Which of these steps are valid? Checking proposed lower bounds for the ¹D energy of Ca¹²⁺

In Ca¹²⁺, N = 8 electrons move around a fixed nucleus of charge Z = 20. In atomic units their nonrelativistic Hamiltonian is H = Σ h_i + Σ 1/r_ij, with h = −½∇² − Z/r and the second sum over the 28 pairs. We bound E, the lowest energy with total spin S = 0, orbital angular momentum L = 2 and even parity, in the continuum and not just in a basis set. H conserves those and the z components of S and L, so we fix them all. States and levels of H always mean those of this sector. Working is shown rounded, but the final bounds have been verified in interval arithmetic from the exact integrals. Bounds on E are rounded outwards, and other bounds may be too. Some working uses unrounded values, so its last digits may not match, and a number printed as zero may only be small.

Shells and pairs
The levels of h are −Z²/2n², which is −200 for the K shell (1s) and −50 for the L shell (2s and 2p). Call everything orthogonal to them external, or X. There h ≥ −Z²/18 = −22.2. The lowest occupation of the shells is K²L⁶, with a one-electron energy of −(7/4)Z² = −700. Its only ¹D term comes from the configuration 1s² 2s² 2p⁴. Call it Φ. Here are the hydrogenic pair states, with the mean number of pairs that Φ has in each.
pair | number | ⟨r₁₂⟩ | ⟨1/r₁₂⟩
1s² ¹S | 1 | 0.1094 | 12.50
1s2s ¹S | 1 | 0.3085 | 4.636
1s2s ³S | 3 | 0.3131 | 3.759
1s2p ¹P° | 2 | 0.2554 | 5.197
1s2p ³P° | 6 | 0.2691 | 4.515
2s² ¹S | 1 | 0.4232 | 3.008
2s2p ¹P° | 2 | 0.3363 | 3.828
2s2p ³P° | 6 | 0.4453 | 2.656
2p² ¹S | 1/3 | 0.3416 | 4.336
2p² ³P | 3 | 0.3609 | 3.281
2p² ¹D | 8/3 | 0.3532 | 3.703
The pairs 2s² ¹S and 2p² ¹S have the same symmetry. The element between them is 0.09438 for r₁₂.

The upper bound
Summed over the pairs, the repulsion is 12.50 + 4.636 + 3·3.759 + 2·5.197 + 6·4.515 + 3.008 + 2·3.828 + 6·2.656 + (1/3)·4.336 + 3·3.281 + (8/3)·3.703 = 113.7, so the hydrogenic state has the energy −586.3. With Z − q in place of Z in its orbitals, it has −(7/4)(Z² − q²) + 5.683(Z − q). That is least at q = 1.62, and gives E ≤ −590.9. Hydrogenic orbitals with the separate charges 19.6 for 1s, 18.1 for 2s and 16.7 for 2p, made orthogonal in order of n, give E ≤ −593.6.

A valid lower bound to start from
Bazley's inequality says that 1/r₁₂ ≥ Π(Π r₁₂ Π)⁻¹Π for any projector Π on pair states. For each pair we may choose Π according to where the other electrons are, since that commutes with everything that acts on the pair. Take Π to project on the KK, KL or LL pair states, whichever makes the number of K electrons 2. The resulting Hamiltonian conserves the occupation of the shells. With two K electrons, each pair within the K and L shells keeps a repulsion of 1/⟨r₁₂⟩. The exception is 2s² ¹S with 2p² ¹S, whose 2 × 2 matrix has to be inverted. That gives them 2.518 and 3.120, with −0.6957 between them. All other pairs keep nothing.

Φ keeps a repulsion of 9.143 + 3.241 + 3·3.194 + 2·3.915 + 6·3.716 + 2.518 + 2·2.973 + 6·2.246 + (1/3)·3.120 + 3·2.771 + (8/3)·2.831 = 90.9, which gives an energy of −609.1. Each other occupation that occurs in the sector has a floor under its energy.
occupation | one-electron energy ≥ | lowest term | repulsion kept | floor
K²L⁵X | −672.2 | 1s² 2s² 2p³ ²D° | 70.0 | −602.2
K²L⁴X² | −644.4 | 1s² 2s² 2p² with 1s² 2p⁴ ³P | 52.0 | −592.5
Of the remaining occupations that symmetry doesn't rule out, K²L³X³ has the lowest floor, −579.9.
So −609.1 ≤ E ≤ −593.6. Here, as exercises, are some proposals for other steps that a proof might take. We set them knowing the answers, and any of them may be wrong on purpose. An operator inequality has to hold in every state, so one test function can refute it, but only an argument can confirm it.

Proposal 1
Bound the repulsion from above by the kinetic energy, so as to control a term of the wrong sign. For singlet pairs such as 2p² ¹D, use 1/r₁₂ ≤ 0.03(−½∇₁² − ½∇₂²) + 9.2.
Check: In that state the two sides are 3.70 and 12.2. The pair's kinetic energy is that of its centre of mass, which can be as small as we like, plus −∇² in the relative position. A singlet's relative motion has even angular momentum, at least l = 0. So we need the lowest such level of the hydrogenic operator −0.03∇² − 1/r, which is −1/(4·0.03) = −8.33, to be at least −9.2. The step is valid.

Proposal 2
Let the pair state ψ = 1s² ¹S keep more, at the price of an attraction in every other pair state: 1/r₁₂ ≥ 9.54|ψ⟩⟨ψ| − κ(1 − |ψ⟩⟨ψ|), with κ = 10.
Check: This gives up 12.50 − 9.54 = 2.96 in ψ. Test it on f = [1 + c(r₁₂ − ⟨r₁₂⟩)]ψ, which keeps the electrons further apart and has ⟨ψ|f⟩ = 1. With u = ⟨r₁₂⟩⟨1/r₁₂⟩ − 1 = 0.367, its repulsion is ⟨1/r₁₂⟩ − 2cu + c²u⟨r₁₂⟩, and its weight outside ψ is c² times the variance of r₁₂, which is 0.00304. At the worst c, 5.21, we find that ψ must give up at least 0.367²/(0.367·0.109 + 10·0.00304) = 1.91. The step passes that test, but a test is no proof. For a sufficient condition, the Schur complement shows that it is enough to give up 1/(1/Δ + κ/σ²), where Δ = ⟨1/r₁₂⟩ − 1/⟨r₁₂⟩ = 3.36 and σ² = 110 is the variance of 1/r₁₂. That comes to 2.57, so the step is valid.

Proposal 3
Suppose that an outer electron feels the screening potential 4.9/(r + 0.11). Make its levels exactly solvable, with 4.9/(r + 0.11) ≥ 2.9/r − 0.032/r².
Check: Multiplied by r²(r + 0.11), this says that 2.00r² − 0.287r + 0.00352 ≥ 0. That needs 0.287 to be at most 2√(2.00·0.00352) = 0.168. So the step is false. At r = 0.0717 the two sides are 27.0 and 34.2.

Proposal 4
Use the screened 2p orbitals of charge 16.7, with projector p, in place of the hydrogenic ones. For l = 1, bound the one-electron operator by h ≥ −50.00p − 36(1 − p).
Check: In the screened orbital itself ⟨h⟩ = −48.64, so no harm shows there. But h couples it to other orbitals. Its squared overlap with the true 2p is [4·16.7·20/36.7²]⁵ = 0.9602. In the true orbital the left side is −50.00, and the right side is −50.00·0.9602 − 36·0.0398 = −49.44. So the step is false. To find a valid coefficient, note that h + 36 has one negative level with l = 1, and that the next level of h is −22.22. So the mean of its inverse in the screened orbital is at most G = −0.9602/14.00 + 0.0398/13.78 = −0.06570. Since that is negative, h + 36 ≥ p/G. Any coefficient of p up to −36 + 1/G = −51.23 is therefore valid.

Proposal 5
Remove the angles, with 1/r₁₂ ≥ 0.45/√(r₁² + r₂²).
Check: The mean of 1/r₁₂ over directions is 1/max(r₁, r₂), which has the sum 118 in Φ. But the inequality has to hold in every direction. With the electrons on opposite sides at the same radius r, it needs 1/2r ≥ 0.45/(√2 r). That is the worst case, since r₁₂ ≤ r₁ + r₂ ≤ √2 √(r₁² + r₂²). So the step is valid, but it keeps less than 0.45·118 = 53.1 in Φ.

Proposal 6
Keep part of the repulsion in all the other pair states too. With ψ = 2p² ¹S, V = 1/r₁₂ and Q = 1 − |ψ⟩⟨ψ|, use V ≥ 2.49|ψ⟩⟨ψ| + 0.2QVQ.
Check: Bazley's loss Δ = 4.336 − 1/0.3416 = 1.41 is a Schur complement: it is what the coupling QVψ costs when all of QVQ is there to resist it. With only 0.8 of QVQ left, the cost is Δ/0.8 = 1.76, and it is reached by f = [1 + c(r₁₂ − ⟨r₁₂⟩)]ψ with c = 1/(0.8⟨r₁₂⟩) = 3.66. So ψ can keep up to 2.575, and the step is valid.

Proposal 7
Replace the repulsion by a simpler function, with 1/r₁₂ ≥ 5.8 − 8.9r₁₂.
Check: The function 1/r + 8.9r is least at r = 1/√8.9 = 0.335, where it is 5.97. That has to be at least 5.8, so the step is valid. Summed over the pairs of Φ, the right side has the mean 28·5.8 − 8.9·9.39 = 78.8, against the 90.9 that Bazley's inequality keeps.

Proposal 8
The same floors, taken over all terms, show that the ground-state energy of Ca¹³⁺ is at least −580.1. Another electron only adds repulsion, so E is at least that too.
Check: It adds attraction as well. Our trial state has −593.6, which is lower, so the step is false. For ground states the inequality runs the other way, since the new electron can go to infinity.